Delsarte–Yudin bounds for 33 axes on ℝP² with the Hertzian repulsion max(0, 1 − r/0.8)^(5/2)

N = 33 undirected axes in ℝ³ act as classical particles. Two at an angle θ have the distance r = sin θ. The energy E sums max(0, 1 − r/0.8)^(5/2) over all 528 pairs, and E₀ is its minimum. Particles may coincide.

Bounds are rounded outwards (lower ones down, upper ones up). Gaps and the slack on the trial come from the printed bounds.

Write max(0, 1 − r/0.8)^(5/2) as f(t), with t = cos²θ. The zonal polynomials of ℝP² are P₁ = (3t − 1)/2, P₂ = (35t² − 30t + 3)/8, P₃ = (231t³ − 315t² + 105t − 5)/16, P₄ = (6435t⁴ − 12012t³ + 6930t² − 1260t + 35)/128, P₅ = (46189t⁵ − 109395t⁴ + 90090t³ − 30030t² + 3465t − 63)/256, … By the addition theorem, each structure factor S_k = 1 + (2/33) Σ_pairs P_k(t) is a sum of squares. For h = Σ c_k P_k,
E = 544.5 c₀ − 16.5 h(1) + Σ_pairs (f − h) + 16.5 Σ_(k≥1) c_k S_k,
so E₀ ≥ 544.5 c₀ − 16.5 h(1) if h ≤ f and c₁, c₂, … ≥ 0. Numerically f = 0.0433 + 0.179 P₁ + 0.208 P₂ + 0.154 P₃ + 0.0892 P₄ + 0.0545 P₅ + 0.0403 P₆ + 0.0305 P₇ + 0.0226 P₈ + … No coefficient with 1 ≤ k ≤ 20 is below −10⁻⁵.

Linear programs find h, and interval arithmetic proves h ≤ f. The dual optimum (uncertified) gives a particle w partners at each contact point t, and its first negative S_k shows the least degree worth trying next. Up to degree 1 nothing beats h = 0 noticeably.
degree | t (w) with w ≥ 0.01 | f(t) | lower bound | next S_k ≤ −0.002 (k ≤ 30) | seconds
2 | 0 (14.1), 0.56 (17.9) | 0, 0.012 | 3.55 | S₃ = −8.3 | 0.05
3 | 0.106 (20.6), 0.687 (11.4) | 0, 0.05 | 9.32 | S₄ = −6.4 | 0.06
4 | 0 (8.9), 0.261 (15), 0.753 (8.1) | 0, 0, 0.088 | 11.782 | S₅ = −4.6 | 0.06
5 | 0.002 (5.9), 0.117 (10.8), 0.428 (9.4), 0.794 (5.9) | 0, 0, 0.001, 0.123 | 12.1096 | S₆ = −0.18 | 0.1
7 | 0 (5.7), 0.119 (11.1), 0.433 (9.3), 0.795 (5.9) | 0, 0, 0.001, 0.124 | 12.1099 | S₉ = −3.7 | 0.1
9 | 0.016 (8.3), 0.149 (9.1), 0.443 (8.8), 0.796 (5.8) | 0, 0, 0.001, 0.125 | 12.1129 | S₁₀ = −3.2 | 0.1
12 | 0.01 (6.5), 0.098 (7.8), 0.248 (3.7), 0.425 (6.7), 0.567 (1.7), 0.799 (5.5) | 0, 0, 0, 0.001, 0.013, 0.128 | 12.1540 | S₁₆ = −1.7 | 0.1
30 | 0 (0.42), …, 0.412 (5), 0.487 (1.7), 0.559 (1.5), 0.799 (5.6) | 0, …, 0.0004, 0.004, 0.012, 0.128 | 12.1569 | – | 0.2

The best of 300 descents has, numerically, the point group Ci, 33 inequivalent sites and the Delaunay coordinations 5 (×7), 6 (×25), 7 (×1), with t from 8×10⁻⁷ to 0.839. Its S_k start 3.3×10⁻⁶, 0.00034, 0.00090, 0.0029, 0.014, 0.21, 3.0, 2.7. Its verified energy gives 12.1569 ≤ E₀ ≤ 12.2070. Random positions average 22.84, so the correlation energy (the amount that the upper bound saves) is 10.63. Relative to the correlation energy, the gap is 81% at degree 2, 27% at 3, 4.0% at 4, 0.92% at 5, 0.91% at 7, 0.89% at 9, 0.50% at 12 and 0.47% at 30.

A short certificate is exactly
h = 0.0378 + 0.1535 P₁ + 0.167 P₂ + 0.1036 P₃ + 0.0377 P₄ + 0.0073 P₅ + 0.001 P₆ + 0.0012 P₉ + 0.0015 P₁₀ + 0.0006 P₁₁,
with h ≤ f proved on 31 subintervals. It has h(1) = 0.5112 against f(1) = 1, so E₀ ≥ 12.1473. Its slack on the trial is 0.0597. From unrounded values, the S_k supply 41.2% of that, including S₃ (2.6%), S₄ (3.0%), S₅ (2.8%), S₆ (5.9%), S₉ (7.8%), S₁₀ (11.6%) and S₁₁ (5.9%). The table shares out the rest, assigning the trial's pairs to the nearest local minimum of f − h.
t | P₁, P₂, P₃, P₄, P₅, P₆, P₉, P₁₀, P₁₁ | f | h | pairs | share of slack
0.014 | −0.479, 0.323, −0.224, 0.146, −0.079, 0.02, 0.109, −0.134, 0.15 | 0 | −0.00001 | 128 | 3.5%
0.102 | −0.347, 0.038, 0.167, −0.261, 0.243, −0.139, −0.184, 0.168, −0.089 | 0 | −0.00002 | 109 | 4.1%
0.242 | −0.137, −0.276, 0.327, −0.096, −0.169, 0.239, 0.198, −0.082, −0.099 | 0 | −0.00001 | 55 | 2.6%
0.429 | 0.144, −0.429, 0.019, 0.308, −0.096, −0.229, −0.17, −0.099, 0.181 | 0.00072 | 0.00071 | 112 | 8.8%
0.564 | 0.346, −0.348, −0.284, 0.194, 0.267, −0.099, 0.228, 0.031, −0.199 | 0.01274 | 0.01273 | 31 | 3.1%
0.799 | 0.699, 0.172, −0.273, −0.407, −0.219, 0.097, 0.014, −0.203, −0.244 | 0.12812 | 0.12811 | 93 | 36.7%

The same h gives E₀ ≥ 0.0189N² − 0.2556N for every N.
N | lower | upper
31 | 10.2393 | 10.2825
32 | 11.1744 | 11.2251
33 | 12.1473 | 12.2070
34 | 13.1580 | 13.2248
35 | 14.2065 | 14.2839